Moment hierarchy for the transverse-field Ising antiferromagnet on the Union Jack lattice with centred triangles, J = (1, 1, 1, 1), h = 1.5

Spins 1/2 with Pauli matrices X, Y, Z sit on the infinite Union Jack lattice with centred triangles. Its 2D cell has six sites (A, B, C1 to C4), and A(1,0) is A shifted by (1,0) cells. Each cell's 18 bonds form four symmetry classes:
class 1, J₁ = 1: A–A(1,0), A–A(0,1) (making a connected net)
class 2, J₂ = 1: A–B, A–B(1,0), A–B(0,−1), A–B(1,−1) (making a connected net)
class 3, J₃ = 1: A–C1, A–C1(1,0), A–C2, A–C2(1,0), A–C3, A–C3(0,−1), A–C4, A–C4(0,−1) (spokes, making a connected net)
class 4, J₄ = 1: B–C1(0,1), B–C2, B–C3, B–C4(−1,0) (spokes, making four-arm stars)
H = Σ J ZᵢZⱼ − h Σ Xᵢ counts each bond once, with h = 1.5. Bound the ground-state energy per site, e.

Bounds and proved ranges are rounded outwards (lower ends down, upper ends up), and a tiny safety margin can shift even round values. Gaps and percentages come from the printed numbers.

Let z₁, z₂, z₃, z₄ be the means of ⟨ZZ⟩ over each class and x(A), x(B), x(C) those of ⟨X⟩ over each letter's sites. Then e = (1/3)z₁ + (2/3)z₂ + (4/3)z₃ + (2/3)z₄ − 0.25 x(A) − 0.25 x(B) − x(C). Squares give a first bound. Products are symmetrized, so that anticommuting strings cancel, and a string outside H is bounded by ±1.
Call A site 0 and A(1,0), A(−1,0), A(0,1), A(0,−1), B, B(1,0), B(0,−1), B(1,−1), C1, C2, C3, C4, C1(1,0), C2(1,0), C3(0,−1), C4(0,−1) sites 1 to 16, with T₁ = Z₀Z₁+Z₀Z₂+Z₀Z₃+Z₀Z₄, T₂ = Z₀Z₅+Z₀Z₆+Z₀Z₇+Z₀Z₈, T₃ = Z₀Z₉+Z₀Z₁₀+Z₀Z₁₁+Z₀Z₁₂+Z₀Z₁₃+Z₀Z₁₄+Z₀Z₁₅+Z₀Z₁₆ and T₄ = X₀. For V = −1.05 − 0.02 T₁ − 0.03 T₃ + T₄,
  0 ≤ V² = 1.1025 + 0.042 T₁ + 0.063 T₃ − 2.1 T₄ + 0.0004 T₁² + 0.0012 T₁T₃ − 0.04 T₁T₄ + 0.0009 T₃² − 0.06 T₃T₄ + T₄².
On average T₁ = 4z₁, T₃ = 8z₃, T₄ = x(A), T₁² ≤ 16, T₁T₃ ≤ 24 + 8z₃, T₁T₄ = 0, T₃² ≤ 64, T₃T₄ = 0 and T₄² = 1, so 0.168 z₁ + 0.5136 z₃ − 2.1 x(A) ≥ −2.1953.
Call B site 0 and A, A(−1,0), A(0,1), A(−1,1), C2, C3, C1(0,1), C4(−1,0) sites 1 to 8, with T₁ = Z₀Z₁+Z₀Z₂+Z₀Z₃+Z₀Z₄, T₂ = Z₀Z₅+Z₀Z₆+Z₀Z₇+Z₀Z₈ and T₃ = X₀. For V = −1.06 − 0.07 T₁ − 0.05 T₂ + T₃,
  0 ≤ V² = 1.1236 + 0.1484 T₁ + 0.106 T₂ − 2.12 T₃ + 0.0049 T₁² + 0.007 T₁T₂ − 0.14 T₁T₃ + 0.0025 T₂² − 0.1 T₂T₃ + T₃².
On average T₁ = 4z₂, T₂ = 4z₄, T₃ = x(B), T₁² ≤ 8 + 8z₁, T₁T₂ ≤ 8 + 8z₃, T₁T₃ = 0, T₂² ≤ 16, T₂T₃ = 0 and T₃² = 1, so 0.0392 z₁ + 0.5936 z₂ + 0.056 z₃ + 0.424 z₄ − 2.12 x(B) ≥ −2.2588.
Call C1 site 0 and A, A(−1,0), B(0,−1) sites 1 to 3, with T₁ = Z₀Z₁+Z₀Z₂, T₂ = Z₀Z₃ and T₃ = X₀. For V = −1.31 − 0.63 T₁ − 0.61 T₂ + T₃,
  0 ≤ V² = 1.7161 + 1.6506 T₁ + 1.5982 T₂ − 2.62 T₃ + 0.3969 T₁² + 0.7686 T₁T₂ − 1.26 T₁T₃ + 0.3721 T₂² − 1.22 T₂T₃ + T₃².
On average T₁ = 2z₃, T₂ = z₄, T₃ = x(C), T₁² = 2 + 2z₁, T₁T₂ = 2z₂, T₁T₃ = 0, T₂² = 1, T₂T₃ = 0 and T₃² = 1, so 0.7938 z₁ + 1.5372 z₂ + 3.3012 z₃ + 1.5982 z₄ − 2.62 x(C) ≥ −3.882.
Multiplying by 5/42, 0.1179 and 0.3834 and adding gives e ≥ −2.01602 + R, with the remainder R = 0.00437 z₁ + 0.00732 z₂ − 0.0001 z₃ + 0.00393 z₄ − 0.00006 x(B) + 0.00451 x(C) (rounded away from zero). Since z₁ ≥ −1, z₂ ≥ −1, z₃ ≤ 1, z₄ ≥ −1, x(B) ≤ 1 and x(C) ≥ −1, R ≥ −0.02029. So e ≥ −2.0364.

Any state bounds e from above. These repeat a unit along the given cell vectors, perhaps with commuting or disjoint gates on top, so that interval arithmetic can evaluate them on the infinite lattice.
optimized unit | repeated by | e ≤
six unentangled spins | (1,0) (0,1) | −1.6816
six spins with 18 commuting gates exp(−iθSᶻSᶻ), one a bond, in local axes | (1,0) (0,1) | −1.7938
one 16-site and two 1-site clusters | (1,1) (1,−2) | −1.7424
one 16-site and two 1-site clusters joined by three 4-site gates | (1,1) (1,−2) | −1.7875

The matrix ⟨P†Q⟩ over any list of operators is positive semidefinite in every state. A ground state averaged over symmetries keeps its energy, so entries can be equated under translations and 8 point operations, and many vanish or coincide by spin symmetries and time reversal. Optimizing over the remaining entries, or moments, is a semidefinite program, whose dual certificate is verified in interval arithmetic. Lists are centred on A, B and C1, with 1 included, and reach is the sum of an operator's sites' distances from the centre, in bonds. For example, with A, A(1,0), B, C1 as sites 0 to 3, the matrix's real part includes
P \ Q | Z₀ | Z₁ | Z₂ | Z₃ | iY₀
Z₀ | 1 | z₁ | z₂ | z₃ | x(A)
Z₁ | z₁ | 1 | ⟨Z₁Z₂⟩ | ⟨Z₁Z₃⟩ | 0
Z₂ | z₂ | ⟨Z₁Z₂⟩ | 1 | ⟨Z₂Z₃⟩ | 0
Z₃ | z₃ | ⟨Z₁Z₃⟩ | ⟨Z₂Z₃⟩ | 1 | 0
iY₀ | x(A) | 0 | 0 | 0 | 1

rung | operators added (how many at each centre) | moments | e ≥ | relative gap to −1.7938 | seconds
1 | X, Y, Z to reach 1 (51+27+12); H's own bond strings to reach 1 (16+8+3) | 106 | −1.8601 | 3.7% | <0.1
2 | X, Y, Z to reach 2 (171+135+87); H's own bond strings to reach 2 (40+20+6) | 544 | −1.8577 | 3.6% | 0.6
3 | other Pauli strings on bonds to reach 1 (128+64+24) | 1331 | −1.8249 | 1.7% | 2
4 | H's own bond strings to reach 4 (152+120+74); other Pauli strings on bonds to reach 2 (320+160+48) | 4261 | −1.8214 | 1.5% | 27

Starting from rung 3's −1.8249, each group of operators is either dropped or extended by one shell, and the extensions' gains were used to choose rung 4:
operators | e ≥ if dropped | next reach (how many) | moments | e ≥ if extended
X, Y, Z | −1.8478 | 3 (363+327+240) | 2777 | −1.8244
H's own bond strings | −1.8317 | 3 (96+64+37) | 1911 | −1.8245
other Pauli strings on bonds | −1.8577 | 2 (320+160+48) | 2939 | −1.8215
Dropping other Pauli strings on bonds costs most, 0.0328 or 105% of that rung's gap. Of the extensions that were run, that of other Pauli strings on bonds gains most, 0.0034 or 11% of that rung's gap.

Rung 4 raises the −2.0364 worked out above to −1.8214, with a separate certificate that isn't printed. So −1.8214 ≤ e ≤ −1.7938, which is 0.1122 to 0.1398 below the unentangled state's −1.6816. Minimizing and maximizing a mean under rung 3 and e ≤ −1.7938 bounds it too.
symmetry-averaged mean | rung 4, uncertified | best trial state | proved range
z₁ | −0.124 | 0.000 | −0.707 to 0.443
z₂ | −0.094 | 0.000 | −0.400 to 0.128
z₃ | −0.234 | −0.269 | not run
z₄ | −0.211 | −0.246 | not run
x(A) | 0.693 | 0.700 | not run
x(B) | 0.843 | 0.860 | not run
x(C) | 0.880 | 0.881 | 0.719 to 0.962
ZZ on A–C1(0,1) (2 steps) | 0.056 | not run | −0.358 to 0.336
ZZ on A–C1(0,−1) (2 steps) | 0.011 | not run | −0.397 to 0.319
ZZ on A–C1(−1,1) (3 steps) | −0.020 | not run | −0.473 to 0.393
ZZ on A–C1(−1,−1) (3 steps) | −0.008 | not run | not run
ZZ on A–C1(−1,2) (4 steps) | 0.037 | not run | not run

At other values of h, rung 3 and a state with commuting gates, its repeating unit and angles chosen afresh for each row, give these bounds, beside some of the rung's uncertified means:
h | e ≥ | e ≤ | relative gap | x(A) | x(B) | x(C) | ZZ on A–C1(0,1)
0 | −1.0001 | −0.9999 | 0.020% | 0.00 | 0.00 | 0.00 | 0.06
0.5 | −1.1534 | −1.1428 | 0.93% | 0.37 | 0.82 | 0.36 | −0.70
1 | −1.4370 | −1.3928 | 3.2% | 0.56 | 0.77 | 0.70 | −0.17
2 | −2.2609 | −2.2322 | 1.3% | 0.78 | 0.89 | 0.93 | 0.04
2.5 | −2.7190 | −2.6962 | 0.85% | 0.84 | 0.92 | 0.96 | 0.03
3.5 | −3.6667 | −3.6536 | 0.36% | 0.90 | 0.95 | 0.98 | 0.02